Stability against breakup of charges (+3, −1, −1, −1, −1) of masses (∞, 3, 3, 1, 1)

Five point charges move in continuous three-dimensional space, with H = Σ pᵢ²/2mᵢ + Σᵢ<ⱼ qᵢqⱼ/rᵢⱼ and ħ = 1. Particles 1 to 5 have charges +3, −1, −1, −1, −1 and masses ∞, 3, 3, 1, 1. E is the bottom of the spectrum, with identical particles symmetric in space. Labels such as 12 name groups of particles. Is there a bound state, and by how much?

All bounds are rounded outwards (lower ones down, upper ones up). Percentages come from the printed numbers and, except the first trial function's, are rounded down.

By the HVZ theorem the continuum starts at the lowest breakup into two fragments. A trial energy proves binding only against lower bounds on those. A fragment with no attraction counts as 0, and a pair with attraction −g/r and ν = 1/mᵢ + 1/mⱼ has −g²/(2ν). Triples are bounded below by a verified local energy (Barta) or by their pairs, and quadruples by a splitting into triples. Upper bounds come from Gaussians or from their own breakups. Rounded outwards:
12, 13: g = 3, ν = 1/3, energy −13.5
14, 15: g = 3, ν = 1, energy −4.5
123: [−21.8808, −21.8397], at least 61% below its pair 12
124, 125, 134, 135: [−15.6914, −15.6609], at least 16% below its pair 12
145: [−7.2922, −7.2799], at least 61% below its pair 14
1234, 1235: [−22.5426, −22.4271]
1245, 1345: [−16.7354, −16.6369]

The breakups, up to symmetry, are:
fragments | their charges | energy
1234 + 5 | 0, −1 | [−22.5426, −22.4271]
123 + 45 | +1, −2 | [−21.8808, −21.8397]
1245 + 3 | 0, −1 | [−16.7354, −16.6369]
124 + 35 | +1, −2 | [−15.6914, −15.6609]
245 + 13 | −3, +2 | −13.5
145 + 23 | +1, −2 | [−7.2922, −7.2799]
234 + 15 | −3, +2 | −4.5
2345 + 1 | −4, +3 | 0
The lowest is 1234 + 5.

A first trial function is exp(−Σ aᵢⱼrᵢⱼ²), with a₁₂ = a₁₃ = 18, a₁₄ = a₁₅ = 0.13 and the rest zero. Its kinetic energy is (3/2)Σaν ≈ (3/2)(2 × 18 × 1/3 + 2 × 0.13 × 1) ≈ 18.39. Each ⟨1/r⟩ is √(8/(πΩ)), where Ω is the pair's resistance in a network of conductances aᵢⱼ: Ω₁₂ = Ω₁₃ = 0.05556, Ω₁₄ = Ω₁₅ = 7.692, Ω₂₃ = 0.1111, Ω₂₄ = Ω₂₅ = Ω₃₄ = Ω₃₅ = 7.748, Ω₄₅ = 15.38. The potential energy is −6 × 6.770 − 6 × 0.5754 + 4.788 + 4 × 0.5733 + 0.4069 ≈ −36.58. The total, about −18.19, is 19% short of −22.5426.

Sums of such Gaussians, symmetrized and with every aᵢⱼ locally optimized as a random search adds terms, under a growing cap on their widths, give in ball arithmetic the upper bounds U. Margins are relative, and rounded down.
Gaussians | U | margin below −22.5426 | below −22.4271 (no proof) | seconds
1 | −19.98 | −11.4% | −11.0% | 0.05
4 | −22.12 | −1.88% | −1.37% | 0.3
12 | −22.39 | −0.677% | −0.166% | 1
35 | −22.4448 | −0.434% | 0.0789% | 2.7
100 | −22.4572 | −0.379% | 0.134% | 8.8
300 | −22.4591 | −0.371% | 0.142% | 40

The best U is 0.032 below the fragments' own upper bound, but two upper bounds prove nothing. Binding stays unproved until 1234 + 5 can be shown to lie above −22.4591. A separate splitting of H into triples gives E ≥ −22.812, so the binding energy is at most 0.385.

In the last trial state (⟨1/r⟩ is rounded so as to raise the energy, and ⟨r⟩ is uncertified):
pairs | qᵢqⱼ | ⟨1/r⟩ | ⟨r⟩ | ⟨r⟩ of the pair alone
12, 13 | −3 | 8.0227 | 0.192 | 0.167
14, 15 | −3 | 0.82946 | 2.39 | 0.500
23 | +1 | 4.6712 | 0.290 | –
24, 25, 34, 35 | +1 | 0.79080 | 2.40 | –
45 | +1 | 0.36082 | 3.89 | –